Building Bazley's bound for ¹Σ⁺, ³Σ⁺ and ³Π in LiHe₂H⁶⁺ (line, R = 1.25 bohr)

Two electrons move in the continuum around fixed nuclei: Li, He(1), H and He(2) lie on a line in that order, with spacing R, where R = 1.25. In atomic units Ĥ = h₁ + h₂ + 1/r₁₂, with h = −∇²/2 − 3/r_Li − 2/r_He(1) − 1/r_H − 2/r_He(2). Energies omit the nuclear repulsion, 2·2/1.25 + 6/1.25 + 3/2.5 + 4/2.5 + 6/3.75 = 12.4. The point group is C∞v, of whose rotations about the z axis only multiples of 45° are used to sort the states. In each of the sectors ¹Σ⁺ (totally symmetric), ³Σ⁺ and ³Π (transforming like x), the levels are E₀ ≤ E₁ ≤ …, with each multiplet counted once. Which configurations carry the lower bound on E₀?

Bounds are rounded outwards (lower ones down, upper ones up). Gaps and percentages come from the printed numbers.

The states of h below −2.11 are counted by the eigenvalues above 1 of its Birman–Schwinger kernel. Expanding that in 1540 Sturmians, with a bound on the rest, shows that eigenvalue number 16 is at most 0.965, so there are only 15: 7×σ + 3×π + δ. Gaussian orbitals |i⟩ approximate those, and 3×π + 5×σ + δ more, marked °, allow for correlation. Bounds on their residuals prove h ≥ Σ eᵢ|i⟩⟨i| − 2.11(1 − P), where P projects on all 28. These are the main ones used below, with their radius about the centre of charge, their mean inverse distance from each kind of centre (which shows where they sit) and their e:

orbital | √⟨r²⟩ | ⟨1/r_Li⟩ | ⟨1/r_He(1)⟩ | ⟨1/r_H⟩ | ⟨1/r_He(2)⟩ | e
1σ | 1.52 | 2.75 | 1.00 | 0.44 | 0.28 | −7.172
2σ | 1.00 | 1.08 | 1.97 | 0.86 | 0.42 | −5.590
3σ | 1.97 | 0.37 | 0.60 | 1.07 | 1.69 | −4.582
1π | 1.61 | 0.78 | 0.84 | 0.54 | 0.34 | −3.523
4σ | 1.8 | 0.55 | 0.82 | 1.15 | 1.09 | −3.479
5σ | 2.2 | 0.76 | 0.65 | 0.45 | 0.30 | −2.902
2π | 2.0 | 0.55 | 0.57 | 0.65 | 0.51 | −2.803
6σ | 2.5 | 0.73 | 0.66 | 0.42 | 0.33 | −2.545
3π | 2.5 | 0.48 | 0.53 | 0.51 | 0.52 | −2.220
4π° | 1.9 | 0.80 | 0.80 | 0.58 | 0.41 | −1.865
8σ° | 1.9 | 0.90 | 1.03 | 0.78 | 0.73 | −1.713
5π° | 2.2 | 0.58 | 0.62 | 0.73 | 0.54 | −1.420
10σ° | 2.0 | 1.02 | 1.42 | 0.60 | 0.41 | −1.338
11σ° | 2.3 | 1.74 | 1.01 | 0.45 | 0.29 | −0.930

Without repulsion a configuration has its bare energy, the sum of its e. A state with an electron outside P is only known to lie above −7.172 − 2.11 = −9.282, a ceiling on every bound from these orbitals. Bazley's projection restores part of the repulsion: by Cauchy–Schwarz, 1/r₁₂ is at least the operator that is (Q r₁₂ Q)⁻¹ on a set Q of configurations and 0 elsewhere, so that replacement lowers every level. A bound is set either by an eigenvalue of the matrix inside Q or by something left outside. Q starts from the lowest configuration. Each later step adds the lowest one outside if that holds the bound down, and otherwise the one that gains most at that step. The first few give a certificate: with their bare energies D on a diagonal and a rounded matrix M ≥ Q r₁₂ Q, completing squares in D + M⁻¹ − x leaves as many negative ones as there are eigenvalues below x. That is done with the exact M⁻¹ and shown rounded, without terms under 0.0005, and rounding M and x can leave it a little below the table's row for the same configurations. The conclusions use each table's last row, and not these short certificates.

¹Σ⁺ has 12·13/2 (σ⊗σ) + 6·7/2 (π⊗π) + 2·3/2 (δ⊗δ) = 102 configurations. From above, 256 correlated Gaussians give −12.8658, which leaves 1.4782 to recover from bare (1σ)².

added to Q | its bare energy | bound set by | E₀ ≥ | recovered
(1σ)² | −7.172 − 7.172 = −14.344 | Q's matrix | −13.124 | 82.5%
1σ 2σ | −7.172 − 5.590 = −12.762 | Q's matrix | −13.104 | 83.9%
1σ 5σ | −7.172 − 2.902 = −10.074 | Q's matrix | −13.086 | 85.1%
(2σ)² | −5.590 − 5.590 = −11.180 | Q's matrix | −13.071 | 86.1%
1σ 11σ° | −7.172 − 0.930 = −8.102 | Q's matrix | −13.056 | 87.1%
1σ 6σ | −7.172 − 2.545 = −9.717 | Q's matrix | −13.040 | 88.2%
1σ 10σ° | −7.172 − 1.338 = −8.510 | Q's matrix | −13.022 | 89.4%
all 102 |  | Q's matrix | −12.960 | 93.6%

For the first three, with x = −13.089:

rows of M | rows of M⁻¹, to four decimals | diagonal of D + M⁻¹ − x
0.821  −0.235  −0.165 | 1.3102  0.2418  0.1143 | 0.0552
−0.235  1.272  0.003 | 0.2418  0.8308  0.0198 | 1.1578
−0.165  0.003  1.885 | 0.1143  0.0198  0.5405 | 3.5555

The quadratic form is about 3.555(v₃ + 0.032v₁ + 0.006v₂)² + 1.158(v₂ + 0.208v₁)² + 0.0013v₁². Outside Q nothing is below 1σ 3σ at −11.754, so E₀ ≥ −13.089, against the table's −13.086.

³Σ⁺ has 12·11/2 (σ⊗σ) + 6·5/2 (π⊗π) + 2·1/2 (δ⊗δ) = 82 configurations. From above, 256 correlated Gaussians give −12.0489, which leaves 0.7131 to recover from bare 1σ 2σ.

added to Q | its bare energy | bound set by | E₀ ≥ | recovered
1σ 2σ | −7.172 − 5.590 = −12.762 | Q's matrix | −12.118 | 90.3%
1σ 3σ | −7.172 − 4.582 = −11.754 | Q's matrix | −12.110 | 91.4%
1σ 4σ | −7.172 − 3.479 = −10.651 | Q's matrix | −12.102 | 92.6%
1σ 8σ° | −7.172 − 1.713 = −8.885 | Q's matrix | −12.097 | 93.3%
2σ 4σ | −5.590 − 3.479 = −9.069 | Q's matrix | −12.093 | 93.8%
2σ 8σ° | −5.590 − 1.713 = −7.303 | Q's matrix | −12.088 | 94.5%
2σ 6σ | −5.590 − 2.545 = −8.135 | Q's matrix | −12.084 | 95.1%
all 82 |  | Q's matrix | −12.063 | 98.0%

For the first three, with x = −12.103:

rows of M | rows of M⁻¹, to four decimals | diagonal of D + M⁻¹ − x
1.553  −0.334  −0.209 | 0.6728  0.0867  0.0762 | 0.0138
−0.334  3.156  −0.644 | 0.0867  0.3450  0.0932 | 0.6940
−0.209  −0.644  2.580 | 0.0762  0.0932  0.4170 | 1.8690

The quadratic form is about 1.869(v₃ + 0.041v₁ + 0.050v₂)² + 0.689(v₂ + 0.120v₁)² + 0.0007v₁². Outside Q nothing is below 2σ 3σ at −10.172, so E₀ ≥ −12.103, against the table's −12.102.

³Π has 12·6 (σ⊗π) + 6·2 (π⊗δ) = 84 configurations. From above, 256 correlated Gaussians give −10.0294, which leaves 0.6656 to recover from bare 1σ 1π.

added to Q | its bare energy | bound set by | E₀ ≥ | recovered
1σ 1π | −7.172 − 3.523 = −10.695 | Q's matrix | −10.089 | 91.0%
1σ 4π° | −7.172 − 1.865 = −9.037 | Q's matrix | −10.078 | 92.7%
1σ 2π | −7.172 − 2.803 = −9.975 | Q's matrix | −10.073 | 93.4%
1π 5σ | −3.523 − 2.902 = −6.425 | Q's matrix | −10.069 | 94.1%
1σ 5π° | −7.172 − 1.420 = −8.592 | Q's matrix | −10.065 | 94.7%
2σ 2π | −5.590 − 2.803 = −8.393 | Q's matrix | −10.061 | 95.3%
5σ 4π° | −2.902 − 1.865 = −4.767 | Q's matrix | −10.060 | 95.4%
all 84 |  | Q's matrix | −10.041 | 98.3%

For the first three, with x = −10.074:

rows of M | rows of M⁻¹, to four decimals | diagonal of D + M⁻¹ − x
1.649  −0.291  −0.397 | 0.6508  0.1022  0.1094 | 0.0298
−0.291  1.968  −0.107 | 0.1022  0.5254  0.0393 | 1.5624
−0.397  −0.107  2.462 | 0.1094  0.0393  0.4255 | 0.5245

The quadratic form is about 1.562(v₂ + 0.065v₁ + 0.025v₃)² + 0.524(v₃ + 0.204v₁)² + 0.0013v₁². Outside Q nothing is below 1σ 3π at −9.392, so E₀ ≥ −10.074, against the table's −10.073.

Taking out of the full Q every configuration with an orbital of one symmetry lowers the bounds by:

orbitals | ¹Σ⁺ | ³Σ⁺ | ³Π
σ | 1.384 (to bare (1σ)²) | 0.699 (to bare 1σ 2σ) | 0.654 (to bare 1σ 1π)
π | 0.026 | 0.004 | 0.654 (to bare 1σ 1π)
δ | 0.001 | under 0.001 | 0.005

The full bounds took 13 s. In the vector that attains each (uncertified), the slack comes from the projected repulsion and from replacing h by e. Those two parts reach from the unrounded bound up to that vector's own true energy, and so need not add up to the gap to the Gaussians' upper bound. That gap is also given relative to the ionization energy (the ion's ground energy, from a separate trial function, less this level's upper bound: −7.169 + 12.865 = 5.696 for ¹Σ⁺, −7.169 + 12.048 = 4.879 for ³Σ⁺, −7.169 + 10.029 = 2.860 for ³Π).

sector | leading weights | true − projected repulsion | ⟨h₁ + h₂⟩ − bare | gap
¹Σ⁺ | (1σ)² 0.929, 1σ 2σ 0.059, (2σ)² 0.0044 | 1.3442 − 1.2426 = 0.1016 | 0.0091 | 0.0942 (1.7%)
³Σ⁺ | 1σ 2σ 0.977, 1σ 3σ 0.019, 1σ 4σ 0.0019 | 0.6766 − 0.6684 = 0.0082 | 0.0069 | 0.0141 (0.29%)
³Π | 1σ 1π 0.940, 1σ 2π 0.050, 1σ 4π° 0.0052 | 0.6087 − 0.6009 = 0.0078 | 0.0091 | 0.0116 (0.41%)